Delsarte–Yudin and Cohn–Woo three-point bounds for 42 particles on the sphere S⁷ with the softened repulsion 1/(r² + 1.5)²

N = 42 classical particles lie on the unit sphere in ℝ⁸, and r is the chord between two. The energy E sums 1/(r² + 1.5)² over all 861 pairs, and E₀ is its minimum.

Bounds are rounded outwards (lower ones down, upper ones up). The percentages that pairs and triples leave or close come from the printed bounds.

With t = x·y = 1 − r²/2, a pair has f(t) = 1/(3.5 − 2t)². The zonal polynomials of S⁷ are P₁ = t, P₂ = (8t² − 1)/7, P₃ = (10t³ − 3t)/7, P₄ = (40t⁴ − 20t² + 1)/21, … By the addition theorem, each structure factor S_k = 1 + (1/21) Σ_pairs P_k(t) is a sum of squares. For h = Σ c_k P_k,
E = 882 c₀ − 21 h(1) + Σ_pairs (f − h) + 21 Σ_(k≥1) c_k S_k,
so E₀ ≥ 882 c₀ − 21 h(1) if h ≤ f and c₁, c₂, … ≥ 0.

Where should h touch f? The uniform moments are ⟨t^j⟩ = 0, 1/8, 0, 3/80, … If S₁ to S_m vanished, a particle's 41 partners would have Σ t^j = 42⟨t^j⟩ − 1 = −1, 17/4, −1, 23/40, … up to j = m. Rule m, the Gauss or Radau quadrature for these sums, puts w partners at each root t of a polynomial. As f's derivatives are nonnegative, its Hermite interpolant there is an h ≤ f. Each has c_k ≥ 0, and proves E₀ ≥ 21 Σ w f. The last column is the rule's own 1 + Σ w P_(m+1)(t), which no real configuration can make negative. All entries are calculated from the unrounded t and w.
m | polynomial | t (w) | f(t) | lower bound | S_(m+1)
1 | 41t + 1 | −0.024 (41) | 0.07940 | 68.36 | −4.8
2 | (t + 1)(160t − 13) | −1 (4.01), 0.081 (36.99) | 0.03306, 0.08978 | 72.52 | −4.3
3 | 132t² + 28t − 13 | −0.437 (15.45), 0.225 (25.55) | 0.05225, 0.1075 | 74.6516 | 0.11
At m = 4 the rule needs w = −0.12 at t = −1. Rule 3 has S₅ = 2.0, S₆ = 1.6, S₇ = 0.34, S₈ = 0.79, S₉ = 1.3, and nothing negative up to k = 16, so by duality those degrees add nothing.

For an explicit h of degree 3, round the nodes to −0.4, −0.4, 0.2, 0.2 (doubled where h is tangent). Calculated unrounded and shown to 7 decimals, f's divided differences are
order 0: 0.0540833, 0.0540833, 0.1040583, 0.1040583
order 1: 0.05031, 0.0832916, 0.1342687
order 2: 0.0549693, 0.0849618
order 3: 0.0499875
h = 0.0540833 + 0.05031(t + 0.4) + 0.0549693(t + 0.4)² + 0.0499875(t + 0.4)²(t − 0.2)
= 0.0814028 + 0.0942855t + 0.0849618t² + 0.0499875t³
= 0.092023 + 0.1092818 P₁ + 0.0743416 P₂ + 0.0349912 P₃.
Here f − h = (t + 0.4)²(t − 0.2)² f⁽⁴⁾(ξ)/24 ≥ 0, h(1) = 0.3106376 and E₀ ≥ 74.640.

Could real particles follow rule 3? Call its shells A, B. The polynomials ℓ_a = Σ ℓ_ak P_k that are 1 on shell a and 0 on the others are 0.3399 − 1.5094 P₁, 0.6601 + 1.5094 P₁. Sums of their products would be uniform averages, so a pair in shell c, at t, would carry 42 Σ ℓ_ak ℓ_bk P_k(t)/n_k − ℓ_a(1)δ_bc − ℓ_b(1)δ_ac triangles with the other sides a and b, where n_k = 1, 8 counts harmonics. The table uses the unrounded t and ℓ.
ab on c | Gram determinant | count
AA on A | 0.259 | 1.961
AB on A | 0.653 | 12.485
BB on A | 0.663 | 13.069
AA on B | 0.653 | 7.546
AB on B | 0.663 | 7.9
BB on B | 0.871 | 16.655
The counts aren't all integers. About one particle, each of its B partners would see others at azimuthal cosines −0.514 (×7.9), 0.184 (×16.655), so (from the unrounded values) their structure factors on S⁶ would start 0, 0, 0.05, 0.73, 2.08, 1.07.

For three distinct particles x, y, z let u = x·y, v = x·z, p = y·z − uv and q = (1 − u²)(1 − v²). The zonal polynomials of the azimuths about x become Q₀ = 1, Q₁ = p, Q₂ = (7p² − q)/6, Q₃ = (3p³ − pq)/2, Q₄ = (33p⁴ − 18p²q + q²)/16, Q₅ = (143p⁵ − 110p³q + 15pq²)/48, … Averaged over triples, M_k[i, j] = 40⟨u^i v^j Q_k⟩ + ⟨u^(i+j) (1 − u²)^k⟩ is positive semidefinite, by the same addition theorem, and the Gram determinant requires q ≥ p². A semidefinite program adds this up to total degree D, and interval arithmetic verifies its bound.
D | moments | nearest shells t (w) with w > 0.06, uncertified | lower bound | seconds
6 | 22 | −0.44 (15.4), 0.23 (25.6) | no gain | 0.1
8 | 40 | −0.44 (15.4), 0.23 (25.6) | no gain | 0.2
10 | 66 | −0.44 (15.4), 0.23 (25.6) | no gain | 0.6
12 | 101 | −0.44 (15.4), 0.23 (25.6) | no gain | 1.9

The best of 1000 numerical descents has, numerically, 11 kinds of site, with t from −0.541 to 0.337. Its verified energy gives 74.6516 ≤ E₀ ≤ 74.7242. Random positions average 80.638, so the correlation energy (the amount that the upper bound saves) is 5.914. Pairs alone leave 1.2% of the correlation energy. Triples close 0% of that at D = 6, 0% at D = 8, 0% at D = 10 and 0% at D = 12, leaving 1.2%.